Bounds on the spin states of ions of spin 1 and 3/2 joined by a ligand at 150°

The cluster has seven orbitals and nine electrons, with model parameters in eV:
- ion A: orbitals d₁ and d₂ at ε = −8; U = 6, J = 1
- ligand L: orbitals x and y at ε = −6; U = 4, J = 1.2
- ion B: orbitals d₁, d₂ and d₃ at ε = −12; U = 6, J = 1
Each atom has Σ εᵢnᵢ + U Σ nᵢ↑nᵢ↓, plus Kanamori's (U − 5J/2)nᵢnⱼ − 2J Sᵢ·Sⱼ + J(c†ᵢ↑c†ᵢ↓cⱼ↓cⱼ↑ + h.c.) for each pair of its orbitals. The hopping −t Σσ (c†ᵢσ cⱼσ + h.c.) has t = 0.97 for A(d₁)–L(x); t = −0.97 for B(d₁)–L(x); t = 0.26 for A(d₁)–L(y) and B(d₁)–L(y).

E(S) is this finite model's lowest energy with total spin S, measured from −52 eV, the rounded minimum without hopping. Which spin is lowest, and how much of the Hilbert space does a proof need?

Bounds are rounded outwards (lower ones down, upper ones up, after a tiny safety margin that can shift even round values). Differences and percentages come from the printed numbers.

Write n(s) for an atom with n electrons and spin s. The atomic multiplets used below are
- A: 1(1/2) at −8; 2(1) at −13; 2(0) at −11; 3(1/2) at −11
- L: 2(1) at −11.6; 2(0) at −9.2 and −6.8; 3(1/2) at −12; 4(0) at −12
- B: 2(1) at −21; 3(3/2) at −27; 3(1/2) at −24; 4(1) at −25; 4(0) at −23

Sort the states of spin S into classes by the multiplet on each atom. If a state's parts have lengths xₖ, then ⟨H⟩ ≥ Σ fₖxₖ² − 2Σ τₖₗxₖxₗ, where fₖ is class k's atomic energy and τₖₗ, for l < k, is the norm of the hopping between two classes. So this comparison matrix's lowest eigenvalue bounds E(S) from below. H also conserves the parity of the electron count in each of {A(d₁), L(x), L(y), B(d₁)}, A(d₂), B(d₂) and B(d₃), so each parity sector can have its own matrix, and E(S) is at least the least of their bounds. Numerically a lowest state lies in (even, odd, odd, odd) for S = 1/2, 3/2 and 5/2. There the matrix has 19 classes for S = 1/2, 14 classes for S = 3/2 and four classes for S = 5/2, of which the table lists the main ones.

class | A L B | f | τ to earlier rows, S = 1/2 | τ to earlier rows, S = 3/2 | τ to earlier rows, S = 5/2 | x² at the bound, S = 1/2 | true weight
1 | 2(1) 4(0) 3(3/2) | 0 | – | – | – | 0.613 | 0.727
2 | 2(0) 4(0) 3(3/2) | 2 | no such state | – | no such state | – | –
3 | 2(1) 3(1/2) 4(1) | 2 | 1.00 to 1 | 1.00 to 1 | 1.00 to 1 | 0.187 | 0.130
4 | 3(1/2) 3(1/2) 3(3/2) | 2 | 1.00 to 1 | 1.00 to 1, 1.00 to 2 | 1.00 to 1 | 0.126 | 0.127
5 | 2(1) 4(0) 3(1/2) | 3 | 1.00 to 3 | 1.00 to 3 | no such state | 0.019 | 0.00005
6 | 2(0) 3(1/2) 4(1) | 4 | – | 1.00 to 2 | no such state | 0.003 | 0.0004
7 | 2(1) 3(1/2) 4(0) | 4 | 1.00 to 5 | 1.00 to 5 | no such state | 0.001 | <10⁻⁵
8 | 3(1/2) 2(1) 4(1) | 4.4 | 1.00 to 3, 0.580 to 4, 0.870 to 6 | 1.00 to 3, 1.00 to 4, 0.870 to 6 | 1.00 to 3, 1.00 to 4 | 0.021 | 0.001
9 | 2(0) 4(0) 3(1/2) | 5 | 1.00 to 6 | no such state | no such state | 0.0006 | 0.00003
10 | 3(1/2) 3(1/2) 3(1/2) | 5 | 1.00 to 5, 1.00 to 8, 1.00 to 9 | 1.00 to 5, 0.820 to 8 | no such state | 0.007 | 0.0004
11 | 3(1/2) 2(0) 4(1) | 6.8 | 0.870 to 3, 0.820 to 4, 0.502 to 6, 0.580 to 10 | 0.870 to 3, 0.820 to 4, 0.502 to 6, 0.580 to 10 | no such state | 0.009 | 0.006
12 | 1(1/2) 4(0) 4(1) | 7 | 1.23 to 3, 0.710 to 6 | 1.23 to 3, 0.710 to 6 | no such state | 0.005 | 0.003
13 | 3(1/2) 4(0) 2(1) | 8 | 1.16 to 4, 0.820 to 10 | 1.16 to 4, 0.820 to 10 | no such state | 0.003 | 0.002
14 | 3(1/2) 2(0) 4(1) | 9.2 | 0.870 to 3, 0.820 to 4, 0.502 to 6, 0.580 to 10 | 0.870 to 3, 0.820 to 4, 0.502 to 6, 0.580 to 10 | no such state | 0.005 | 0.003
the rest | … | … | … | … | … | 0.0006 | <0.0001

With their entries unrounded, the whole matrices' lowest eigenvalues are at least −1.011, −1.120 and −0.827. Next, keep all states below a cut in f. Alone they give an upper bound. Keeping their coupling to the rest, whose own block is replaced by floors from its comparison matrix, gives a lower bound. For S = 1/2 the cuts keep 1, 17, 109 and 280 of 490 states. The last row is a verified diagonalization, and the others took 1.7 s in all.

method | E(1/2) | E(3/2) | E(5/2)
classes by charge alone | ≥ −1.640 | ≥ −1.639 | ≥ −0.858
classes by multiplet | ≥ −1.203 | ≥ −1.360 | ≥ −0.858
classes by multiplet and parity | ≥ −1.011 | ≥ −1.120 | ≥ −0.827
cut at 1 eV | [−1.011, 0.001] | [−1.120, 0.001] | [−0.827, 0.001]
cut at 3 eV | [−1.011, −0.736] | [−1.018, −0.736] | [−0.761, −0.736]
cut at 6 eV | [−0.844, −0.744] | [−0.815, −0.750] | [−0.761, −0.760]
cut at 10 eV | [−0.844, −0.843] | [−0.815, −0.814] | [−0.761, −0.760]
all states | [−0.8434, −0.8433] | [−0.8146, −0.8145] | [−0.7608, −0.7607]

For S = 1/2 the multiplet bound in the sector shown misses the last row's upper end by 0.1677 eV, or 20% of |E(1/2)|, which measures the gain from hopping. Making the true state's couplings between classes all negative changes nothing, so the slack comes from its parts not attaining the norms and floors. The ground state is a doublet, and the quartet is 28.7 to 28.9 meV higher. Given its upper bound, the rows down to the cut at 6 eV already exclude the other spins shown. Comparing the bounds by multiplet and parity with each other would wrongly favour S = 3/2. Successive intervals from S = 1/2 are in the ratio 1 : 1.87, where a Heisenberg coupling gives 1 : 5/3 and pure double exchange gives equal ones.

With every hopping scaled, the bound by multiplet and parity and a numerical eigenvector give these brackets.

factor | E(1/2) | E(3/2) | E(5/2) | width/|E(1/2)|
0.25 | [−0.0631, −0.0620] | [−0.0639, −0.0617] | [−0.06199, −0.06136] | 1.8%
0.5 | [−0.253, −0.237] | [−0.265, −0.234] | [−0.2370, −0.2291] | 6.8%
1.5 | [−2.232, −1.673] | [−2.447, −1.598] | [−1.598, −1.423] | 33%
2 | [−3.772, −2.651] | [−4.000, −2.532] | [−2.459, −2.149] | 42%